A one-dimensional cluster A₂B₂ with contact forces

The real line holds two bosons A of mass 9 and two bosons B of mass 4. H = Σpᵢ²/2mᵢ + Σgᵢⱼδ(xᵢ − xⱼ) over six pairs (ħ = 1), where g(AA) = −1, g(AB) = −2 and g(BB) = −3. Is A₂B₂ stable, and where is the bottom E of its spectrum?

Decimal bounds, including those on the margin of stability, are rounded outwards (lower ones down, upper ones up). Percentages come from the printed bounds.

A pair of reduced mass μ has the cusp exp(−κ|x|), with κ = −μg: κ(AA) = 1 × 9/2 = 9/2, κ(AB) = 2 × 36/13 = 72/13 and κ(BB) = 3 × 2 = 6. So A₂ is bound at −½ × 9/2 × 1 = −9/4, AB is bound at −½ × 72/13 × 2 = −72/13 and B₂ is bound at −½ × 6 × 3 = −9.

Hall–Post: the internal kinetic energy is the sum of the pairs' relative ones with weights (mᵢ + mⱼ)/26, and each weight divides that pair's energy. That gives E ≥ −(9/4)/(9/13) − 4 × (72/13)/(1/2) − 9/(4/13) = −1997/26 ≥ −76.8077.

Barta: E is at least the least Hψ/ψ of any positive ψ. The product ψ of the six cusps cancels every δ, and decays in each gap at the rate a = Σκ of the pairs spanning it. With vᵢ = −∂ᵢ ln ψ/mᵢ, the four orderings up to reflection have
ordering | a | v | Hψ/ψ = −Σ½mv² | probability
AABB | 405/26, 288/13, 222/13 | −45/26, −19/26, 33/26, 111/26 | −18225/1352 − 3249/1352 − 1089/338 − 12321/338 = −2889/52 | 0.3270
ABAB | 405/26, 561/26, 222/13 | −45/26, −3/2, 1/2, 111/26 | −18225/1352 − 9/2 − 9/8 − 12321/338 = −2889/52 | 0.3358
ABBA | 405/26, 561/26, 405/26 | −45/26, −3/2, 3/2, 45/26 | −18225/1352 − 9/2 − 9/2 − 18225/1352 = −24309/676 | 0.1841
BAAB | 222/13, 561/26, 222/13 | −111/26, −1/2, 1/2, 111/26 | −12321/338 − 9/8 − 9/8 − 12321/338 = −50805/676 | 0.1531
The least value, in BAAB, proves E ≥ −50805/676 ≥ −75.1554. The probabilities go as 1/Πa, halved for ABBA and BAAB with no separate mirror image, and averaging with their unrounded values gives E ≤ −54.9518.

The v need not be a gradient. Squaring ∂ᵢ + mᵢvᵢ proves E ≥ −max Σ½mv² whenever the separation speeds of two neighbours, before and after their exchange, add up to at least −2g: 2 for AA, 4 for AB and 6 for BB. The optimum rounds to this, with v reversed and negated in mirror images.
ordering | v | Σ½mv²
AABB | −1.74, −0.74, 1.28, 4.28 | 56.002
ABAB | −2.03, −1.2, 0.78, 3.99 | 56.00205
ABBA | −2.29, −1.5, 1.5, 2.29 | 56.1969
BAAB | −3.67, −0.5, 0.5, 3.67 | 56.1256
In AABB, for instance, AA has 2 × 1 = 2, AB has 2.02 + 1.98 = 4 with ABAB and BB has 2 × 3 = 6. Hence E ≥ −56.1969.

For an upper bound, let the rate in a gap depend freely on the two groups that it separates: a = 17.3 for A–AB₂, 16.3 for B–A₂B, 22.2 for A₂–B₂ and 22.4 for AB–AB.
ordering | probability | v | Σ½mv² | contacts Σga
AABB | 0.3351 | −173/90, −49/90, 1.475, 4.075 | 55.52 | −17.3 − 44.4 − 48.9 = −110.6
ABAB | 0.3321 | −173/90, −1.275, 61/90, 4.075 | 55.16 | −34.6 − 44.8 − 32.6 = −112
ABBA | 0.1565 | −173/90, −1.275, 1.275, 173/90 | 39.76 | −34.6 − 67.2 − 34.6 = −136.4
BAAB | 0.1763 | −4.075, −61/90, 61/90, 4.075 | 70.56 | −32.6 − 22.4 − 32.6 = −87.6
The unrounded entries give E ≤ −55.4634, and sums of 3, 8 and 24 such functions, with identical particles told apart and then symmetrized, give −55.5183, −55.6618 and −55.6872 (1.3 s).

Against E ≤ −55.6872, relative gaps are 38% for Hall–Post, 35% for Barta and 0.66% for the unrounded v, whose bound is −56.0521 (10 ms). Uncertified, the optimum's multipliers (and the trial state) give probability 0.340 (0.336) to AABB, 0.329 (0.332) to ABAB and 0.204 (0.187) to BAAB, the trial state's three likeliest orderings, while ⟨δ⟩ is 9.23 (9.56) for AA, 9.41 (9.32) for AB and 9.21 (9.08) for BB.

The same bound on the fragments gives thresholds of at least −26.8952 for A + AB₂, at least −17.8796 for B + A₂B, −45/4 for A₂ + B₂ and −144/13 for AB + AB. So A₂B₂ is stable, by at least 28.7920, or about 52% of |E|.